What does it cost to align the spins of Tm¹⁶⁺?

Tm¹⁶⁺ (iodine-like thulium) has 53 electrons and a fixed nucleus, with H = Σᵢ(−½∇ᵢ² − 69/rᵢ) + W (continuum, nonrelativistic, atomic units), where W sums 1/rᵢⱼ over 1378 pairs. Bound the lowest energy E(S) at total spin S = 1/2, 9/2, 17/2, 25/2, 33/2, 41/2, 43/2, 51/2 and 53/2, and compare it with the ground state's, E₀.

Bounds, including those on the percentage cost of full polarization, are rounded outwards (lower ones down, upper ones up). Gaps and percentages come from the printed numbers.

The Hartree–Fock determinant [Kr] 4d¹⁰ 4f⁷ ⁸S° gives E₀ ≤ −12854. A multiplet of spin S or more has a component with 53/2 + S electrons up and 53/2 − S down, which fill levels separately. Without W, shell n holds n² of each at −2380.5/n²:

S | up, by shell | down, by shell | Σ 1/(2n²) | E(S) ≥
1/2 | 1 + 4 + 9 + 13 | 1 + 4 + 9 + 12 | 121/32 | −18003
9/2 | 1 + 4 + 9 + 16 + 1 | 1 + 4 + 9 + 8 | 377/100 | −17949
17/2 | 1 + 4 + 9 + 16 + 5 | 1 + 4 + 9 + 4 | 149/40 | −17735
25/2 | 1 + 4 + 9 + 16 + 9 | 1 + 4 + 9 | 92/25 | −17521
33/2 | 1 + 4 + 9 + 16 + 13 | 1 + 4 + 5 | 796/225 | −16844
41/2 | 1 + 4 + 9 + 16 + 17 | 1 + 4 + 1 | 764/225 | −16167
43/2 | 1 + 4 + 9 + 16 + 18 | 1 + 4 | 84/25 | −15997
51/2 | 1 + 4 + 9 + 16 + 22 | 1 | 147/50 | −13998
53/2 | 1 + 4 + 9 + 16 + 23 | 0 | 123/50 | −11713

This already excludes S = 53/2 for the ground state. Smearing the 53 electrons to Gaussians of width s lowers their repulsion, and their difference from a screening charge (charges q shaped like exp(−r²/a²)) has a positive Coulomb energy. Dropping that square gives Onsager's inequality W ≥ Σᵢu(rᵢ) − D, with u(r) = maxₛ[Σq erf(r/√(a² + s²))/r − 1/(√(2π)s)] and D = ΣΣqq′/√(π(a² + a′²)). That leaves independent electrons, whose lowest levels we add up. In −½∇² − 69/r + u with no condition on the spin, (q, a) = (1.7, 0.021), (6.1, 0.062), (16, 0.16), (28.9, 0.45) gives D ≤ 4337.29 and, per electron, the lower bounds 1s² −2059.68, 2s² −348.84, 2p⁶ −335.21, 3s² −90.35, 3p⁶ −83.92, 3d¹⁰ −71.62, 4s² −29.00, 4p⁶ −26.29, 4d¹⁰ −21.29, 4f⁷ −14.78, so E₀ ≥ −8760.82 − 4337.29 ≥ −13099.

Refitting the screening for each S, and taking a determinant of that spin, brackets each excitation energy:

S | determinant | E(S) ≤ | E(S) ≥ | E(S) − E₀
1/2 | [Kr] 4d¹⁰ 4f⁷ | −12854 | −13099 | 0 to 245
9/2 | [Kr] 4d⁹ 4f⁷ 5s | −12847 | −13091 | 0 to 252
17/2 | [Kr] 4d⁵ 4f⁷ 5s 5p³ 5d | −12811 | −13048 | 0 to 288
25/2 | [Ar] 3d¹⁰ 4s 4p³ 4d⁵ 4f⁷ 5s 5p³ 5d⁵ | −12743 | −12972 | 0 to 356
33/2 | [Ar] 3d⁶ 4s 4p³ 4d⁵ 4f⁷ 5s 5p³ 5d⁵ 5f⁴ | −12469 | −12681 | 173 to 630
41/2 | [Ne] 3s² 3p³ 3d⁵ 4s 4p³ 4d⁵ 4f⁷ 5s 5p³ 5d⁵ 5f⁷ 6s | −12132 | −12323 | 531 to 967
43/2 | [Ne] 3s 3p³ 3d⁵ 4s 4p³ 4d⁵ 4f⁷ 5s 5p³ 5d⁵ 5f⁷ 6s 6p | −12034 | −12219 | 635 to 1065
51/2 | 1s² 2s 2p³ 3s 3p³ 3d⁵ 4s 4p³ 4d⁵ 4f⁷ 5s 5p³ 5d⁵ 5f⁷ 5g² 6s 6p³ | −10561 | −10702 | 2152 to 2538
53/2 | 1s 2s 2p³ 3s 3p³ 3d⁵ 4s 4p³ 4d⁵ 4f⁷ 5s 5p³ 5d⁵ 5f⁷ 5g³ 6s 6p³ | −8438 | −8554 | 4300 to 4661

Here are the certificates for four of these rows. For S = 25/2, (q, a) = (2.4, 0.025), (8.7, 0.08), (21.3, 0.22), (20.1, 0.66) and D ≤ 4044.75 (the unrounded sum of self-energies near 91.9, 377, 823, 244 and cross terms near 281, 261, 82.4, 893, 297, 694). For S = 33/2, (q, a) = (2.4, 0.025), (8.7, 0.079), (20.4, 0.24), (21.2, 0.73) and D ≤ 3714.51 (the unrounded sum of self-energies near 91.9, 382, 692, 246 and cross terms near 284, 229, 78.6, 793, 283, 635). For S = 43/2, (q, a) = (2.4, 0.025), (9.1, 0.082), (17.2, 0.26), (24, 0.76) and D ≤ 3352.48 (the unrounded sum of self-energies near 91.9, 403, 454, 302 and cross terms near 287, 178, 85.5, 648, 322, 580). For S = 53/2, (q, a) = (2.1, 0.037), (6.8, 0.11), (17, 0.28), (26.9, 0.74) and D ≤ 2746.30 (the unrounded sum of self-energies near 47.5, 168, 412, 390 and cross terms near 139, 143, 86.0, 434, 276, 652). Lower bounds on the filled levels:

subshell | S = 25/2 | S = 33/2 | S = 43/2 | S = 53/2
1s | 1↑ 1↓ −2068.74 | 1↑ 1↓ −2082.12 | 1↑ 1↓ −2098.97 | 1↑ −2171.85
2s | 1↑ 1↓ −356.36 | 1↑ 1↓ −368.72 | 1↑ 1↓ −382.80 | 1↑ −419.02
2p | 3↑ 3↓ −342.93 | 3↑ 3↓ −355.62 | 3↑ 3↓ −370.28 | 3↑ −412.06
3s | 1↑ 1↓ −96.62 | 1↑ 1↓ −104.34 | 1↑ −113.65 | 1↑ −127.55
3p | 3↑ 3↓ −90.27 | 3↑ 3↓ −98.34 | 3↑ −108.05 | 3↑ −123.47
3d | 5↑ 5↓ −78.13 | 5↑ 1↓ −87.20 | 5↑ −97.84 | 5↑ −115.39
4s | 1↑ −33.48 | 1↑ −36.77 | 1↑ −40.98 | 1↑ −45.67
4p | 3↑ −30.75 | 3↑ −34.08 | 3↑ −38.38 | 3↑ −43.45
4d | 5↑ −25.72 | 5↑ −29.17 | 5↑ −33.69 | 5↑ −39.10
4f | 7↑ −19.21 | 7↑ −22.77 | 7↑ −27.76 | 7↑ −32.90
5s | 1↑ −14.84 | 1↑ −15.93 | 1↑ −17.43 | 1↑ −18.82
5p | 3↑ −13.70 | 3↑ −14.75 | 3↑ −16.24 | 3↑ −17.71
5d | 5↑ −11.67 | 5↑ −12.67 | 5↑ −14.12 | 5↑ −15.58
5f | empty | 4↑ −10.11 | 7↑ −11.49 | 7↑ −12.64
5g | empty | empty | empty | 3↑ −9.16
6s | empty | empty | 1↑ −9.26 | 1↑ −9.71
6p | empty | empty | 1↑ −8.72 | 3↑ −9.18

So E(25/2) ≥ −8927.03 − 4044.75 ≥ −12972, E(33/2) ≥ −8965.54 − 3714.51 ≥ −12681, E(43/2) ≥ −8866.27 − 3352.48 ≥ −12219 and E(53/2) ≥ −5806.84 − 2746.30 ≥ −8554. As −12681 > −12854, every ground state of Tm¹⁶⁺ has S ≤ 31/2. S = 25/2 is not excluded: its determinant is 111 above the best one, but its gap is 229. Between neighbouring rows the bounds prove E(25/2) < E(33/2), E(33/2) < E(41/2), E(43/2) < E(51/2) and E(51/2) < E(53/2).

Each gap, split by evaluating the steps in the determinant, against its exchange energy X (uncertified):

S | gap | smearing loss | dropped square | the rest | X | gap/X
1/2 | 245 | 107 | 135 | 3 | 257 | 0.95
9/2 | 244 | 105 | 136 | 3 | 257 | 0.95
17/2 | 237 | 103 | 132 | 2 | 254 | 0.93
25/2 | 229 | 99 | 128 | 2 | 254 | 0.90
33/2 | 212 | 91 | 118 | 3 | 245 | 0.87
41/2 | 191 | 81 | 108 | 2 | 239 | 0.80
43/2 | 185 | 78 | 105 | 2 | 238 | 0.78
51/2 | 141 | 57 | 82 | 2 | 219 | 0.64
53/2 | 116 | 42 | 72 | 2 | 202 | 0.57

From S = 1/2 to 53/2 the antiparallel pairs, which no Fermi hole keeps apart, go from 702 to 0, and the smearing loss from 42% to 21% of X. Full polarization costs between 33.4% and 35.6% of the total binding energy.